Six pairs in 10 levels with a shell gap, with a separable coupling

A grain has 10 twofold levels at ε₁, …, ε₁₀ = 0, 1, 2, 3, 4, 5, 10, 11, 12, 13. With b_i† creating a pair in level i and n_i = b_i†b_i = 0 or 1, H = Σ 2ε_i n_i − Σ G_ij b_i†b_j, where G_ij = 1.2·ij/100. Bound the lowest energy E of 12 electrons that are all paired (210 states).

Bounds are rounded outwards (lower ones down, upper ones up). Gaps come from the printed numbers.

The best single filling of six levels gives E ≤ 30 − 1.092 = 28.908. Second-order perturbation theory lowers that by 0.72²/15.2 + 0.648²/13.46 + 0.576²/11.7 + 0.504²/9.844 + … (24 terms) ≈ 0.263, to 28.645, which the bounds below show to be over E. ⟨H⟩ is linear in the positive matrix P_ij = ⟨b_i†b_j⟩ of trace 6, and a single pair's energies are ≥ −0.02, 1.92, 3.82, 5.70, 7.60, …, so E ≥ 6·(−0.02) = −0.12. Yang's cap of 6·5/10 = 3 on P's eigenvalues gives E ≥ 3·(−0.02) + 3·1.92 ≥ 5.70.

Projected BCS gives E ≤ 28.5666 and diagonalization gives E ≤ 28.5646, a gain of 0.3434 on the single filling, and gaps are shares of that. Minimizing ⟨H⟩ under more and more conditions that every state obeys (⪰ 0 marks a Gram matrix) gives lower bounds:
(1) P ⪰ 0, ⟨n_i⟩ ≤ 1 and Σ⟨n_i⟩ = 6 (55 moments, 30 ms): E ≥ 23.1181, gap 1586%. This optimum has |P(1,2)| = 1.00, above √((1 − ⟨n₁⟩)(1 − ⟨n₂⟩)) = √((1 − 1.00)(1 − 1.00)), which (2) forbids.
(2) Holes, ⟨b_i b_j†⟩ ⪰ 0 (55 moments, 30 ms): E ≥ 28.5600, gap 1.3%.
(3) Positive density matrices for all 45 sets of two levels (100 moments, 0.2 s): E ≥ 28.5600, no gain to these digits.
(4) ⟨n_i n_j⟩ ⪰ 0 and Σ_j ⟨n_i n_j⟩ = 6⟨n_i⟩ (100 moments, 0.1 s): E ≥ 28.5623, gap 0.67%.
(5) The 20 matrices ⟨m b_i†b_j + (1 − m) b_j b_i†⟩ ⪰ 0, with m = n_k or 1 − n_k and i, j ≠ k (100 moments, 0.1 s): E ≥ 28.5623, no gain to these digits.
(6) Both halves of (5) separately, with Σ_(k≠i,j) ⟨n_k b_i†b_j⟩ = 5 P_ij for i ≠ j (460 moments, 0.4 s): E ≥ 28.5627, gap 0.55%.
At (5), dropping (2) gives 28.5614, (3) gives 28.5600 and (4) gives 28.5600.

Some of the moments at some of these optima (uncertified), beside the trial states':
optimum | (1) | (2) | (4) | projected BCS | diagonalization
⟨n₁⟩ | 1.00 | 1.00 | 1.00 | 1.00 | 1.00
⟨n₃⟩ | 1.00 | 1.00 | 1.00 | 1.00 | 1.00
⟨n₄⟩ | 1.00 | 1.00 | 1.00 | 1.00 | 1.00
⟨n₅⟩ | 1.00 | 0.99 | 0.99 | 0.99 | 0.99
⟨n₆⟩ | 0.87 | 0.98 | 0.98 | 0.98 | 0.98
⟨n₇⟩ | 0.03 | 0.01 | 0.01 | 0.01 | 0.01
⟨n₈⟩ | 0.03 | 0.01 | 0.01 | 0.01 | 0.01
⟨n₉⟩ | 0.03 | 0.01 | 0.01 | 0.01 | 0.01
⟨n₁₀⟩ | 0.03 | 0.01 | 0.01 | 0.01 | 0.01
P(6,1) | 0.93 | 0.002 | 0.001 | 0.001 | 0.001
P(6,5) | 0.93 | 0.01 | 0.01 | 0.01 | 0.01
P(6,7) | 0.17 | 0.07 | 0.07 | 0.07 | 0.07
P(6,8) | 0.17 | 0.07 | 0.07 | 0.06 | 0.06
P(6,10) | 0.17 | 0.06 | 0.06 | 0.06 | 0.06
P's top eigenvalue | 6.00 | 1.04 | 1.04 | 1.04 | 1.04

In all, E is 28.5627 to 28.5646, with the lower bound from step (6), whose own certificate isn't printed. Other sectors are bounded by separate runs of step (6) and of the trial states. A single electron added to level 7 blocks it and brings ε = 10, for an energy of 38.6552 to 38.6560, while 6 pairs have 28.5627 to 28.5646 and 7 have 47.1465 to 47.1556. The first minus the mean of the other two, an odd–even difference, is 0.7951 to 0.8014, so an unpaired electron in this level costs energy.